Five spins coupled to three boson modes

X and Z are Pauli matrices, a string is a product of them, and a₁, a₂ and a₃ annihilate bosons. Enclose the lowest eigenvalue E₀ of
  (a) H = Z₁Z₄ − Z₃Z₅ − X₁ − 2X₂ − 4X₃ − 2X₄ − X₅ + a₁†a₁ + (a₁ + a₁†)(Z₁ + 2Z₂ + Z₃ + Z₄) + 2a₂†a₂ + (a₂ + a₂†)(−Z₁ + Z₂ + Z₃ − Z₅) + 2a₃†a₃ + (a₃ + a₃†)(Z₂ + 2Z₄)
  (b) H = −2Z₁Z₄ + Z₃Z₅ − 4X₁ − 4X₂ − 3X₃ − 3X₄ − 3X₅ + 4a₁†a₁ + (a₁ + a₁†)(Z₁ + 2Z₂ + Z₃ + Z₄) + a₂†a₂ + (a₂ + a₂†)(2Z₁ + 2Z₂ + 2Z₃ + Z₅) + a₃†a₃ + (a₃ + a₃†)(Z₂ + Z₄)
  (c) H = Z₁Z₄ − 2Z₃Z₅ − 2X₁ − X₂ − 4X₃ − 4X₄ − 2X₅ + 4a₁†a₁ + (a₁ + a₁†)(2Z₁ + 2Z₂ + 2Z₃ + 2Z₄) + 4a₂†a₂ + (a₂ + a₂†)(Z₁ + Z₂ + Z₃ + Z₅) + a₃†a₃ + (a₃ + a₃†)(Z₂ + 2Z₄)

Bounds are rounded outwards (lower ones down, upper ones up). Percentages come from the rounded numbers as printed.

(a) A mode of frequency ω that couples to a spin operator Q has ωa†a + (a + a†)Q = ω(a + Q/ω)†(a + Q/ω) − Q²/ω. The first term is nonnegative, and is dropped. Here Q²/ω is
  (Z₁ + 2Z₂ + Z₃ + Z₄)²/1 = 7 + 4Z₁Z₂ + 2Z₁Z₃ + 2Z₁Z₄ + 4Z₂Z₃ + 4Z₂Z₄ + 2Z₃Z₄, for a₁
  (−Z₁ + Z₂ + Z₃ − Z₅)²/2 = 2 − Z₁Z₂ − Z₁Z₃ + Z₁Z₅ + Z₂Z₃ − Z₂Z₅ − Z₃Z₅, for a₂
  (Z₂ + 2Z₄)²/2 = 5/2 + 2Z₂Z₄, for a₃
so H ≥ −23/2 + K, with K = −Z₁Z₄ − X₁ − 2X₂ − 4X₃ − 2X₄ − X₅ − 3Z₁Z₂ − Z₁Z₃ − 5Z₂Z₃ − 6Z₂Z₄ − 2Z₃Z₄ − Z₁Z₅ + Z₂Z₅. On any set of mutually anticommuting strings P, Σ⟨P⟩² ≤ 1, because the operator Σ⟨P⟩P has the mean Σ⟨P⟩² and squares to that same number. These inequalities can be added with weights. The weighted sets
  2 × {X₁, Z₁Z₂}
  1 × {X₂, Z₁Z₂}
  1 × {X₃, Z₁Z₃}
  5 × {X₃, Z₂Z₃}
  1 × {Z₁Z₄, X₄}
  3 × {X₂, Z₂Z₄}
  3 × {X₄, Z₂Z₄}
  2 × {X₃, Z₃Z₄}
  1 × {X₅, Z₁Z₅}
  1 × {X₅, Z₂Z₅}
add up to ⟨Z₁Z₄⟩² + 2⟨X₁⟩² + 4⟨X₂⟩² + 8⟨X₃⟩² + 4⟨X₄⟩² + 2⟨X₅⟩² + 3⟨Z₁Z₂⟩² + ⟨Z₁Z₃⟩² + 5⟨Z₂Z₃⟩² + 6⟨Z₂Z₄⟩² + 2⟨Z₃Z₄⟩² + ⟨Z₁Z₅⟩² + ⟨Z₂Z₅⟩² ≤ 20. By Cauchy–Schwarz, with each squared coupling divided by its coefficient in that sum,
  ⟨K⟩² ≤ 20·(1 + 1/2 + 4/4 + 16/8 + 4/4 + 1/2 + 9/3 + 1 + 25/5 + 36/6 + 4/2 + 1 + 1) = 500,
so E₀ ≥ −23/2 − 10√5 ≥ −33.8607.

For an upper bound, give the spins (⟨Z⟩, ⟨X⟩) = (1, 0), (1, 0), (0.96, 0.28), (1, 0), (0, 1), so that ⟨Q⟩ is 4.96 for a₁, 0.96 for a₂ and 3 for a₃. A coherent state with a = −⟨Q⟩/ω adds −⟨Q⟩²/ω, and ⟨H⟩ = 1 − 4·0.28 − 1 − 24.6016 − 0.5·0.9216 − 0.5·9 = −30.6824.

Hence −33.8607 ≤ E₀ ≤ −30.6824, a gap of 10% of the trial energy's depth below the mean over all spin states with no bosons (at 0).

(b) Here Q²/ω is
  (Z₁ + 2Z₂ + Z₃ + Z₄)²/4 = 7/4 + Z₁Z₂ + (1/2)Z₁Z₃ + (1/2)Z₁Z₄ + Z₂Z₃ + Z₂Z₄ + (1/2)Z₃Z₄, for a₁
  (2Z₁ + 2Z₂ + 2Z₃ + Z₅)²/1 = 13 + 8Z₁Z₂ + 8Z₁Z₃ + 4Z₁Z₅ + 8Z₂Z₃ + 4Z₂Z₅ + 4Z₃Z₅, for a₂
  (Z₂ + Z₄)²/1 = 2 + 2Z₂Z₄, for a₃
so H ≥ −67/4 + K, with K = −(5/2)Z₁Z₄ − 3Z₃Z₅ − 4X₁ − 4X₂ − 3X₃ − 3X₄ − 3X₅ − 9Z₁Z₂ − (17/2)Z₁Z₃ − 9Z₂Z₃ − 3Z₂Z₄ − (1/2)Z₃Z₄ − 4Z₁Z₅ − 4Z₂Z₅. The weighted sets
  11 × {X₁, Z₁Z₂}
  2 × {X₁, Z₁Z₃}
  8 × {X₃, Z₁Z₃}
  11 × {X₂, Z₂Z₃}
  3 × {Z₁Z₄, X₄}
  4 × {X₄, Z₂Z₄}
  1 × {X₄, Z₃Z₄}
  5 × {X₅, Z₁Z₅}
  2 × {X₂, Z₂Z₅}
  3 × {X₅, Z₂Z₅}
  2 × {Z₃Z₅, X₃}
  2 × {Z₃Z₅, X₅}
add up to 3⟨Z₁Z₄⟩² + 4⟨Z₃Z₅⟩² + 13⟨X₁⟩² + 13⟨X₂⟩² + 10⟨X₃⟩² + 8⟨X₄⟩² + 10⟨X₅⟩² + 11⟨Z₁Z₂⟩² + 10⟨Z₁Z₃⟩² + 11⟨Z₂Z₃⟩² + 4⟨Z₂Z₄⟩² + ⟨Z₃Z₄⟩² + 5⟨Z₁Z₅⟩² + 5⟨Z₂Z₅⟩² ≤ 54. By Cauchy–Schwarz,
  ⟨K⟩² ≤ 54·((25/4)/3 + 9/4 + 16/13 + 16/13 + 9/10 + 9/8 + 9/10 + 81/11 + (289/4)/10 + 81/11 + 9/4 + (1/4)/1 + 16/5 + 16/5) = 3132981/1430,
so E₀ ≥ −63.5571.

For an upper bound, give the spins (⟨Z⟩, ⟨X⟩) = (−1, 0), (−1, 0), (−1, 0), (−0.96, 0.28), (−0.96, 0.28), so that ⟨Q⟩ is −4.96 for a₁, −6.96 for a₂ and −1.96 for a₃. Then ⟨H⟩ = −2·(−1)·(−0.96) + (−1)·(−0.96) − 3·0.28 − 3·0.28 − 0.25·24.6016 − 48.4416 − 3.8416 = −61.0736.

Hence −63.5571 ≤ E₀ ≤ −61.0736, a gap of 4.1% of the trial energy's depth below the mean over all spin states with no bosons (at 0).

(c) Here Q²/ω is
  (2Z₁ + 2Z₂ + 2Z₃ + 2Z₄)²/4 = 4 + 2Z₁Z₂ + 2Z₁Z₃ + 2Z₁Z₄ + 2Z₂Z₃ + 2Z₂Z₄ + 2Z₃Z₄, for a₁
  (Z₁ + Z₂ + Z₃ + Z₅)²/4 = 1 + (1/2)Z₁Z₂ + (1/2)Z₁Z₃ + (1/2)Z₁Z₅ + (1/2)Z₂Z₃ + (1/2)Z₂Z₅ + (1/2)Z₃Z₅, for a₂
  (Z₂ + 2Z₄)²/1 = 5 + 4Z₂Z₄, for a₃
so H ≥ −10 + K, with K = −Z₁Z₄ − (5/2)Z₃Z₅ − 2X₁ − X₂ − 4X₃ − 4X₄ − 2X₅ − (5/2)Z₁Z₂ − (5/2)Z₁Z₃ − (5/2)Z₂Z₃ − 6Z₂Z₄ − 2Z₃Z₄ − (1/2)Z₁Z₅ − (1/2)Z₂Z₅. The weighted sets
  5 × {X₁, Z₁Z₂}
  5 × {X₃, Z₁Z₃}
  3 × {X₂, Z₂Z₃}
  2 × {X₃, Z₂Z₃}
  1 × {Z₁Z₄, X₁}
  1 × {Z₁Z₄, X₄}
  1 × {X₂, Z₂Z₄}
  12 × {X₄, Z₂Z₄}
  4 × {X₃, Z₃Z₄}
  1 × {X₅, Z₁Z₅}
  1 × {X₅, Z₂Z₅}
  1 × {Z₃Z₅, X₃}
  4 × {Z₃Z₅, X₅}
add up to 2⟨Z₁Z₄⟩² + 5⟨Z₃Z₅⟩² + 6⟨X₁⟩² + 4⟨X₂⟩² + 12⟨X₃⟩² + 13⟨X₄⟩² + 6⟨X₅⟩² + 5⟨Z₁Z₂⟩² + 5⟨Z₁Z₃⟩² + 5⟨Z₂Z₃⟩² + 13⟨Z₂Z₄⟩² + 4⟨Z₃Z₄⟩² + ⟨Z₁Z₅⟩² + ⟨Z₂Z₅⟩² ≤ 41. By Cauchy–Schwarz,
  ⟨K⟩² ≤ 41·(1/2 + (25/4)/5 + 4/6 + 1/4 + 16/12 + 16/13 + 4/6 + (25/4)/5 + (25/4)/5 + (25/4)/5 + 36/13 + 4/4 + (1/4)/1 + (1/4)/1) = 6847/12,
so E₀ ≥ −33.8869.

For an upper bound, give the spins (⟨Z⟩, ⟨X⟩) = (0.96, 0.28), (1, 0), (0.96, 0.28), (0.96, 0.28), (0.8, 0.6), so that ⟨Q⟩ is 7.76 for a₁, 3.72 for a₂ and 2.92 for a₃. Then ⟨H⟩ = 0.96·0.96 − 2·0.96·0.8 − 2·0.28 − 4·0.28 − 4·0.28 − 2·0.6 − 0.25·60.2176 − 0.25·13.8384 − 8.5264 = −31.6548.

Hence −33.8869 ≤ E₀ ≤ −31.6548, a gap of 7.1% of the trial energy's depth below the mean over all spin states with no bosons (at 0).